How much frustration a ferromagnet on a bond-depleted face-centred cubic lattice survives, J = (−1, J₂, −1)

Spins 1/2 sit on an infinite face-centred cubic lattice with 1/12 of its bonds removed. Its 3D cell has four sites (A1 to A4), and A2(1,0,0) is A2 shifted by (1,0,0) cells. Each cell's 22 bonds form three symmetry classes:
class 1, J₁ = −1: A1–A2, A1–A2(1,0,0), A1–A2(0,−1,0), A1–A2(1,−1,0), A1–A3, A1–A3(1,0,0), A1–A3(0,0,−1), A1–A3(1,0,−1), A2–A4, A2–A4(−1,0,0), A2–A4(0,0,−1), A2–A4(−1,0,−1), A3–A4, A3–A4(−1,0,0), A3–A4(0,−1,0), A3–A4(−1,−1,0) (making a connected net)
class 2, J₂ > 0: A1–A4, A1–A4(0,−1,−1), A2–A3, A2–A3(0,1,−1) (making chains)
class 3, J₃ = −1: A1–A4(0,0,−1), A2–A3(0,1,0) (making dimers)
H = Σ J Sᵢ·Sⱼ counts each bond once, with ħ = 1. Bound J₂*, the largest J₂ at which the fully polarized state is a ground state.

Bounds are rounded outwards (lower ones down, upper ones up), and a tiny safety margin can shift even round values. Gaps and percentages come from the printed bounds.

Let p₁, p₂, p₃ average the singlet projector Π = 1/4 − S·S by class. A cell's energy exceeds the polarized state's by 16p₁ − 4J₂p₂ + 2p₃. Three spins obey aΠ₁₂ + bΠ₂₃ ≥ Π₁₃/(1/a + 1/b) for a, b > 0, like conductances in series. The path A1–A3(1,0,0)–A4 spans a class-2 bond. Sharing each ferromagnetic coupling among that path's symmetry copies gives 2 to each of its two class-1 bonds. So J₂* ≥ 1/(2 × 1/2) = 1.

To test a magnon, tilt the spins by small angles proportional to u = 1, 0, 0, −1 on A1, A2, A3, A4, changing sign with each step along the second or third axis. A bond's Π is then proportional to (Δu)², and by class Σ(Δu)² is 16 × 1² = 16, 2 × 2² = 8 and 0. So J₂* ≤ 16/8 = 2.

Each of these optimized states lies below the polarized one for J₂ over its entry, by interval arithmetic.
state | J₂* ≤
two magnons over 3000 nearby relative positions, with Bloch phases (0°, 0°, 0°) per cell | 1.906
three magnons over 9000 nearby relative positions, with Bloch phases (0°, 180°, 180°) per cell | 1.935
four magnons over 12000 nearby relative positions, with Bloch phases (0°, 0°, 0°) per cell | 1.987
eight unentangled spins, repeated by (1,0,0) (0,1,1) (0,1,−1), with p₂ = 0.50 | 2.001
two 12-site clusters, repeated by (1,1,−1) (1,0,2) (1,−1,−1), with p₂ = 0.65 | 1.624
one 16-site cluster joined by four 4-site gates, repeated by (1,0,1) (1,0,−1) (0,2,0), with p₂ = 0.68 | 1.563

Spread the coefficients of 16p₁ − 4J₂p₂ + 2p₃ over a cluster to make an operator W, perhaps with added terms whose weights cancel over equivalent places. If W ≥ 0, then summing its symmetry copies shows that no state lies below the polarized one, so J₂* ≥ J₂. Here are six of 50 clusters tried with tuned weights, each the best trade-off of bound and simplicity in its size range, except III, picked as a weaker contrast:
I, A1 with four of its eleven neighbours: A1, A2(0,−1,0), A3(0,0,−1), A4(0,−1,−1), A3
II, a triangle with five of its 20 neighbours: A1, A2, A4(0,0,−1), A2(1,0,0), A4, A1(0,1,0), A3, A3(0,1,−1)
III, a class-3 bond with eight of its 16 neighbours: A1, A4(0,0,−1), A2, A2(1,0,0), A3(0,0,−1), A3(1,0,−1), A4, A1(0,1,0), A1(0,0,−1), A4(0,−1,−1)
IV, a triangle with eight of its 20 neighbours: A1, A2, A4(0,0,−1), A2(1,0,0), A3(0,1,0), A4, A1(0,1,0), A3, A3(0,1,−1), A3(1,0,0), A3(1,1,−1)
V, A1 with its eleven neighbours and one further site: A1, A3, A2(0,−1,0), A3(1,0,0), A2(1,−1,0), A4(0,−1,0), A4(0,0,−1), A4, A4(0,−1,−1), A2, A2(1,0,0), A3(0,0,−1), A3(1,0,−1)
VI, A1 with its eleven neighbours and three further sites: A1, A3, A2(0,−1,0), A3(1,0,0), A2(1,−1,0), A4(0,−1,0), A4(0,0,−1), A4, A4(0,−1,−1), A1(0,−1,0), A1(0,0,1), A2, A2(1,0,0), A3(0,0,−1), A3(1,0,−1)
The table has the best J₂ at which a search by Newton's method certified each, to 0.001, with the number of free weights in brackets.
cluster | sites | equal weights | tuned weights | added pair terms | added four-site terms | gap relative to 1.563 | seconds
I | 5 | 0.955 | 1.088 (5) | none free | 1.088 (6) | 30% | 0.1
II | 8 | 1.129 | 1.222 (6) | none free | 1.232 (15) | 21% | 0.9
III | 10 | 0.999 | 0.999 (1) | 0.999 (2) | none free | 36% | 1
IV | 11 | 1.163 | 1.251 (11) | 1.279 (18) | not run | 18% | 4
V | 13 | 0.924 | 1.264 (7) | 1.311 (13) | not run | 16% | 8
VI | 15 | 1.077 | 1.276 (10) | 1.316 (20) | not run | 16% | 38

At J₂ = 1.27, number the sites of VI from 1 to 15 and share out these weights evenly:
Π, class 1, total 16: 4.9 over 1–2, 1–3, 1–4, 1–5; 5.4 over 1–12, 1–13, 1–14, 1–15; 0.2 over 2–6, 3–6, 4–6, 5–6; 2.7 over 2–8, 3–9, 4–8, 5–9; 0.2 over 2–11, 3–10, 4–11, 5–10; −0.1 over 7–12, 7–13, 7–14, 7–15; 2.7 over 8–12, 8–13, 9–14, 9–15
Π, class 2, total −5.08: −3.4 over 1–8, 1–9; −1.58 over 2–12, 3–14, 4–13, 5–15; −0.1 over 6–10, 6–11
Π, class 3, total 2: 0.5 over 1–7; 1 over 2–3, 4–5; 0.5 over 8–11, 9–10
Interval Cholesky factorization proves W ≥ 0.013 outside the polarized multiplet, where it vanishes, so J₂* ≥ 1.27. The table's 1.276 comes from a separate certificate at that J₂, with the weights tuned to seven decimals.

The best lower bound is the table's entry for VI with added pair terms, whose certificate isn't printed. So 1.316 ≤ J₂* ≤ 1.563. Cluster VI closes 56% of the distance from 1 to 1.563. The softest single magnon found would put the threshold at 2.000, which the state of one 16-site cluster joined by four 4-site gates proves too high by at least 0.437.